Error bounds on the C5–S6 π bond order in benzo[c]thiophene

Benzo[c]thiophene, C₈H₆S, has the SMILES c1ccc2cscc2c1, whose order numbers its heavy atoms. It is held planar, with these (y, z) in Å and their images under y → −y: C1 (0.72, −1.86), C3 (−1.43, −0.69), C4 (−0.73, 0.56), C5 (−1.23, 1.85), S6 (0, 2.99). Hydrogens lie on the outer bisectors, with C–H = 1.09 Å. Ĥ is the Coulomb Hamiltonian of 8 of its 10 valence π electrons (62 electrons in all are frozen) in 8 orbitals: π₂² π₃² π₄² π₅² of Hartree–Fock (RHF) in 6-31G, and the 4 virtual π combinations closest to the STO-3G space. Its rounded integrals define a finite-basis problem, not the continuum one. Energies are in mEh, with totals counted from E(RHF) = −703.758 Eh. The Fock levels are π₂ −460 (27% on S6), π₃ −389 (18% each on C3 and C9), π₄ −330 (34% on S6), π₅ −273 (24% each on C5 and C7), π₆ 142 (19% each on C5 and C7), π₇ 272 (23% each on C1 and C2), π₈ 289 (19% each on C3 and C9) and π₉ 464 (19% each on C4 and C8). Percentages are uncertified weights of orbitals on atoms and, below, of vectors in excitations i → a of the RHF determinant (only the largest are listed).

ψ is the lowest of 900 ¹A₁ states (in C₂v), and A is the C5–S6 π bond order, ½(u†v + v†u) summed over spin, for their atomic p_x orbitals u and v, averaged over its C₂v images. Operators are projected on these states. Atomic orbitals are the valence STO-3G functions, projected on all valence π orbitals, inactive ones included, and Löwdin-orthogonalized. Enclose ⟨A⟩ in ψ from the means E, a and standard deviations σ, Δ of Ĥ, A in trial states φ: configuration interaction truncated by excitation rank. A sharp floor under the second level may be used. Bounds are rounded outwards. Widths are taken from the printed bounds; other table entries, intermediate steps and diagnostics use unrounded values.

As an exception, ratios quoted in the text come from the printed numbers. Bounds on sin θ are rounded up, and the worst-case cos θ down.

The one-electron matrix of A has the rounded eigenvalues −0.352, 0 (×6), 0.182, and the frozen electrons add 0.339. Filling the unrounded ones from either end with 4 pairs gives A₋ = −0.37 ≤ A ≤ A₊ = 0.71. Shell by shell, RHF gives 0.3392 (frozen electrons) + 2×0.1083 (π₂) − 2×0.0426 (π₄) ≈ 0.471. The determinant's Δ² = 2×0.141² (π₄ → π₆) + 2×0.108² (π₄ → π₈) + 2×0.0768² (π₂ → π₆) + 2×0.0691² (π₂ → π₈) ≈ 0.29², and its σ² = 244² is 11% π₃ π₅ → π₆ π₈, 7.6% π₄ π₅ → π₆ π₇ and 5.9% π₃ π₄ → π₇ π₈. The second ¹A₁ level (44% π₄ → π₆), rounded down, is β = 166. A verified Cholesky factorization of Ĥ − β plus a rank-one term proves that only ψ lies below it (this step needs the whole matrix, and is not timed below).

Write ψ = φ cos θ + χ sin θ, with χ ⊥ φ. Any admixture of levels above β adds to the spread of φ's energy, so (Temple, Eckart) tan θ ≤ σ/(β − E), which for CISD is 86.83/(166 + 73.5): at worst, sin θ = 0.3409 and cos θ = 0.9400. If B ⪰ 0 has mean b in φ, Cauchy–Schwarz gives ⟨B⟩ ≥ ⟨ψ|B|φ⟩²/b ≥ (b cos θ − Δ sin θ)²/b for a positive bracket (Weinhold). Here a = 0.457 and Δ = 0.2828. For B = A + 0.37 the bracket is 0.827×0.9400 − 0.2828×0.3409 = 0.681, so ⟨A⟩ ≥ −0.37 + 0.681²/0.827 ≈ 0.19. For B = 0.71 − A the bracket is 0.253×0.9400 − 0.2828×0.3409 = 0.141, so ⟨A⟩ ≤ 0.71 − 0.141²/0.253 ≈ 0.64.

The same steps for each trial state, with the milliseconds taken to find it, give:
φ | dimension | ms | E | σ | a | Δ | sin θ ≤ | lower | upper
RHF | 1 | <0.1 | 0.0 | 244 | 0.471 | 0.290 | 0.827 | −0.31 | A₊
CISD | 81 | 0.6 | −73.5 | 86.8 | 0.457 | 0.283 | 0.341 | 0.19 | 0.64
CISDT | 289 | 6 | −74.4 | 80.2 | 0.454 | 0.284 | 0.317 | 0.21 | 0.62
CISDTQ | 611 | 35 | −78.9 | 16.5 | 0.451 | 0.284 | 0.0671 | 0.409 | 0.489
CISDTQ5 | 819 | 91 | −79.0 | 13.3 | 0.451 | 0.284 | 0.0544 | 0.417 | 0.482
CISDTQ56 | 891 | 110 | −79.0 | 1.31 | 0.4508 | 0.284 | 0.00534 | 0.4477 | 0.4539

The RHF value, 0.47057, is first excluded by CISDTQ56, and that proves that correlation in this space lowers ⟨A⟩ by 0.0166 to 0.0229. The width at CISDTQ56 is 31% of 0.0198, the distance from RHF's 0.4706 to the uncertified true 0.4508.

Diagonalization (uncertified) gives E₀ = −79.05 and ⟨A⟩ = 0.45081, and locates the slack. For some of the trial states, the table compares the bound on sin θ that an exact E₀ would allow with the true value, and then shows what the error χ is made of and how much it changes ⟨A⟩:
φ | E − E₀ | Eckart's √((E − E₀)/(β − E₀)) | true sin θ | χ | unsigned cosine of χ and (A − a)φ | linear term, sin 2θ ⟨χ, Aφ⟩ | ⟨A⟩ − a
CISD | 5.5 | 0.16 | 0.070 | 69% quadruples | 0.12 | −0.0046 | −0.0060
CISDT | 4.6 | 0.14 | 0.062 | 87% quadruples | 0.057 | −0.0020 | −0.0031
CISDTQ | 0.12 | 0.023 | 0.0078 | 56% 6-fold excitations | 0.053 | −0.00024 | −0.00026
CISDTQ5 | 0.078 | 0.018 | 0.0060 | 96% 6-fold excitations | 0.014 | −4.8×10⁻⁵ | −6.4×10⁻⁵
CISDTQ56 | 0.00053 | 0.0015 | 0.00041 | 52% 7-fold excitations | 0.0094 | −2.2×10⁻⁶ | −2.3×10⁻⁶

At CISDT, the bound on sin θ is 5.1 times the truth: it allows for an error only 245 above E₀, while the root-mean-square excitation is 1290. For CISDT, (A − a)φ is 84% singles and χ mainly quadruples, and taking the two as parallel overstates the linear term 18-fold.

With CISDTQ56's sin θ ≤ 0.00534, the same quantity at some other places (* averaged over equivalent places) is bounded too:
place | range | RHF | a | Δ | lower | upper
C1–C2 | [−0.94, 1] | 0.446 | 0.429 | 0.487 | 0.423 | 0.435
C2–C3* | [−0.92, 1] | 0.836 | 0.7857 | 0.318 | 0.7822 | 0.7891
C3–C4* | [−0.79, 0.98] | 0.425 | 0.4160 | 0.337 | 0.4123 | 0.4197
C4–C5* | [−0.69, 1] | 0.7287 | 0.6976 | 0.303 | 0.6942 | 0.7008
C4–C8 | [−0.66, 1] | 0.452 | 0.4583 | 0.406 | 0.4539 | 0.4627

This proves the order C3–C4 < C1–C2 < {C5–S6, C4–C8} < C4–C5 < C2–C3.